The lowest F° level of three bosons on a centre of charge 6, by projecting the repulsion

Three identical spinless bosons of unit mass and charge −1 move around a fixed charge Z = 6. In the continuum and in atomic units, H = Σᵢ(pᵢ²/2 − 6/rᵢ) + Σᵢ<ⱼ 1/rᵢⱼ. The sector F° has L = 3 and odd parity, with multiplets at E₁ ≤ E₂ ≤ …. Enclose E₁.

Bounds and ranges are rounded outwards (lower ends down, upper ends up), with the blocks' levels rounded down. The shares kept and each step's gap come from the printed numbers.

Without repulsion the orbitals lie at −18/n², and F° begins with 1s²4f at −37.125; 1s²5f at −36.72. So E₁ ≥ −37.125. As Z → ∞ the lowest level becomes 1s²4f. The hydrogenic Slater integrals of 1s²4f, in units of Z, are F⁰ = 5/8 for 1s²; F⁰ = 122069/1953125, G³ = 704/48828125 for 1s4f.

For a projector P on pair functions, Cauchy–Schwarz gives 1/r₁₂ ≥ P(P r₁₂ P)⁻¹P (Bazley). With a single function this replaces ⟨1/r₁₂⟩ by 1/⟨r₁₂⟩. At Z = 6 the three pairs of 1s²4f F° are:
pair | number | ⟨1/r₁₂⟩ | ⟨r₁₂⟩ | share kept
1s² S | 1 | F⁰ = 3.750 | 0.3646 | 73%
1s4f F° | 2 | F⁰ + G³/7 = 0.3750 | 3.010 | 89%
Summed over pairs, that keeps 3.41 of a repulsion of 4.50.

Let P cover all pairs from 1s, 4f, so that a boson outside this set feels no repulsion. Lower all omitted orbitals of each l to the first of them, written for instance ≥5f (Fox). This comparison Hamiltonian splits into blocks. The inner block, with all three in the set, has three states, starting at −33.718. The others have infinitely degenerate levels. Here are the lowest few, one for each symmetry of the core, which is named by its largest component:
1s² S + ≥5f: −33.258 − 18/25 ≥ −33.978
1s + ≥2p, ≥3d: −18.000 − 18/4 − 18/9 ≥ −24.500
The first undercuts −33.718, so E₁ ≥ −33.978.

Next we add hydrogenic shells or compact orbitals r^(l+j) exp(−12r), j = 0, 1, …, whose one-boson levels are also replaced by lower bounds. Compact (1,1) means one s and one p in all. At each step E₁ lies above the lesser of the two block columns, and below full CI in the same orbitals, all verified in interval arithmetic. Gaps are relative to 4.220, the best CI energy's rise above −37.125, and times leave out the integrals and the other moves.
step | added | states | inner block's lowest level | lowest other block | CI | gap | seconds | other moves tried, and their gaps
1 | 1s, 4f | 3 | −33.718 | S + ≥5f at −33.978 | −32.624 | 32% | 0.03 | –
2 | compact (1,1) | 10 | −33.168 | S + ≥5f at −33.428 | −32.689 | 18% | 0.01 | 5f–6f: 24%
3 | 5f–6f | 68 | −33.210 | S + ≥7f at −33.076 | −32.813 | 9.4% | 0.02 | compact (2,2,1): 12%
4 | compact (2,2,1) | 138 | −33.036 | S + ≥7f at −32.902 | −32.878 | 3.7% | 0.04 | 7f: 9.4%
5 | compact (3,3,2,1) | 393 | −32.987 | S + ≥7f at −32.853 | −32.898 | 2.1% | 0.2 | 7f: 3.7%
6 | compact (5,4,3,2) | 917 | −32.967 | S + ≥7f at −32.833 | −32.904 | 1.5% | 0.09 | 7f: 2.1%
7 | compact (7,6,5,4,3) | 4239 | −32.949 | S + ≥7f at −32.815 | −32.904 | 1.1% | 0.3 | 7f: 1.5%
8 | 7f | 4912 | −32.949 | S + ≥8f at −32.729 | −32.905 | 1.0% | 0.4 | –
Step 3 moves the limiting block's ≥5f to ≥7f, worth 18(1/25 − 1/49) = 0.353, and the bound, now set by the inner block, gains 0.218. Thus −32.949 ≤ E₁ ≤ −32.905, from step 8.

These diagnostics are uncertified, and use unrounded values. The last CI state's repulsion of 3.94 comes mainly from the pair symmetries below. The fourth column is the share that the projection misses in each step's own CI state. The last is how far the lowest inner level, whichever state that then is, falls if this symmetry's repulsion is dropped.
symmetry | pairs | repulsion | missed at steps 1–8 | fall
S | 1.00 | 3.44 | 27%, 6.5%, 6.5%, 3.0%, 2.1%, 1.7%, 1.2%, 1.2% | 3.55
F° | 2.00 | 0.497 | 11%, 11%, 0.48%, 0.49%, 0.49%, 0.48%, 0.41%, 0.40% | 0.623
In all 0.042 is missed, 95% of it in S pairs, against a last gap of 0.044. Traces aside, the CI state (in brackets, the inner block's) has 1.999 (1.999) s and 1.000 (1.000) f bosons, and in unscreened orbitals it includes 68% (70%) 1s²4f and 31% (29%) 1s²5f.

The F° continuum starts at the lowest S level of two bosons, which a separate calculation puts in [−32.407, −32.406]. So E₁ is bound by 0.498 to 0.543. With the inner block's next level in place of its lowest, the lower bound on E₂ first clears −32.905 at step 4, with −32.902, and reaches −32.768 at step 8, which proves E₂ − E₁ ≥ 0.137.

Beyond first order, Δ = E₁ + (33/32)Z² − 0.75000Z lies in [−0.324, −0.280]. Projection and CI at other charges give:
Z = 4 (1s, 4f–8f + 25 compact): E₁ in [−13.804, −13.779], Δ in [−0.304, −0.279]
Z = 10 (1s, 4f–7f + 25 compact): E₁ in [−95.993, −95.901], Δ in [−0.368, −0.276]